The mixture A₂B₂C in a one-dimensional trap, with contact forces

Two bosons A of mass 1, two bosons B of mass 4 and one particle C of mass 6 move in ℝ, each with p²/2m + ½mx² (ħ = ω = 1). A pair at distance r has V = δ(r) for AA, V = −3δ(r) for AB, V = 4δ(r) for AC, V = −2δ(r) for BB and V = −2δ(r) for BC. E is the ground-state energy.

Bounds, including those on the pairs' levels, are rounded outwards (lower ones down, upper ones up). The gap and percentages come from the printed numbers.

The total mass is 2 + 8 + 6 = 16. Post's identity makes H − 1/2 a sum of pair terms ½wp² + ½kr² + V, with k = mm′/16 and w = (m + m′)²/(16mm′). For gδ(r) the lowest level is η√(wk), where 2Γ(¾ − η/2)/Γ(¼ − η/2) = −γ and γ = g/(w³k)^¼.
pair | number | k | w | √(wk) | γ | η | level ≥
AA | 1 | 1/16 | 1/4 | 0.1250 | 5.657 | 1.3172 | 0.1646
AB | 4 | 1/4 | 25/64 | 0.3125 | −8.5865 | −36.8606 | −11.5190
AC | 2 | 3/8 | 49/96 | 0.4375 | 8.465 | 1.3736 | 0.6009
BB | 1 | 1 | 1/4 | 0.500000 | −5.65685425 | −15.992201 | −7.9962
BC | 2 | 3/2 | 25/96 | 0.6250 | −4.95742 | −12.2779 | −7.6737
So E ≥ 0.5 + 0.1646 − 4 × 11.5190 + 2 × 0.6009 − 7.9962 − 2 × 7.6737 = −67.5532.

The internal kinetic energy of A₂ and B₂ can be reshared, since any normalized mix of pᵢ − P/N, pⱼ − P′/N′ and two species' relative momentum is conjugate to r, with P and P′ their total momenta. A share s from N bosons of total mass M gives like pairs w = 4s/M, and n unlike pairs √w = Σ√(s(N − 1)²/Mn) + √((M + M′)²/16MM′n). A gives 0.001 (was 1/8) to AA, 0.998 (was 1/2) to AB and 0.001 (was 3/8) to AC; B gives 0.221 (was 1/8) to AB, 0.499 (was 1/2) to BB and 0.28 (was 3/8) to BC (90 ms to optimize).
pair | w, rounded down | √(wk) | γ | η | level ≥
AA | 0.001 × 2 ≥ 0.0020000 | 0.01118 | 211.5 | 1.4947 | 0.0167
AB | [√(0.998 × 1/8) + √(0.221 × 1/32) + √(25/256)]² ≥ 0.56070 | 0.3744 | −6.54769 | −21.4303 | −8.0236
AC | [√(0.001 × 1/4) + √(1/6)]² ≥ 0.17982 | 0.2597 | 18.51 | 1.4403 | 0.3740
BB | 0.499 × 1/2 ≥ 0.24950 | 0.4995 | −5.66535 | −16.0403 | −8.0122
BC | [√(0.28 × 1/16) + √(49/384)]² ≥ 0.23961 | 0.599512 | −5.2768953 | −13.913854 | −8.3416
Now E ≥ 0.5 + 0.0167 − 4 × 8.0236 + 2 × 0.3740 − 8.0122 − 2 × 8.3416 = −55.5251.

From above take exp(−½Σar²), with a = −0.15 for AA, 1.6 for AB, 0.38 for AC, 31 for BB and 42 for BC. A pair has ⟨r²⟩ = (1/2)R and ⟨δ⟩ = 1/√(πR), where R is its resistance in a network of conductances a. Modes within A have stiffness −2 × 0.15 + 2 × 1.6 + 1 × 0.38 = 3.28 and within B have stiffness 2 × 1.6 + 2 × 31 + 1 × 42 = 107.2. Energies are rounded up.
pair | R | (1/4)a(1/m + 1/m′) | (1/4)kR | ⟨V⟩ | all such pairs
AA | 2/3.28 ≈ 0.60976 | −0.0750 | 0.0096 | 0.7226 | 0.6572
AB | (1/2)/3.28 + (1/2)/107.2 + 1/7.153 ≈ 0.2969 | 0.5000 | 0.0186 | −3.1062 | −10.3504
AC | (1/2)/3.28 + 1/6.707 ≈ 0.30154 | 0.1109 | 0.0283 | 4.1098 | 8.4980
BB | 2/107.2 ≈ 0.018657 | 3.8750 | 0.0047 | −8.2610 | −4.3813
BC | (1/2)/107.2 + 1/84.6793 ≈ 0.01647344 | 4.3750 | 0.0062 | −8.7914 | −8.8204
With the centre of mass, E ≤ −13.8969.

So −55.5251 ≤ E ≤ −13.8969. The gap 41.6282 is 88% of the trial state's Σ|⟨V⟩| = 47.2, and resharing closed 22% of Post's. Gaussians of the unrounded widths overshoot the reshared levels by totals of 0.7163 for AA, 21.6325 for AB, 7.8264 for AC, 3.0992 for BB and 6.3854 for BC, leaving 1.9684 for the trial state's extra kinetic energy and rounding. Attraction wins, as E is below the free 2.5. Without the trap this state has internal energy −14.554 or less, so some of the atoms bind by themselves.

Changing only AB gives:
V for AB | A's share to AB | Post | reshared | upper
3δ(r) | 0.524 | −19.759 | −18.274 | −4.809
−1.5δ(r) | 0.989 | −32.981 | −30.025 | −10.174
−6δ(r) | 0.998 | −205.797 | −144.541 | −57.273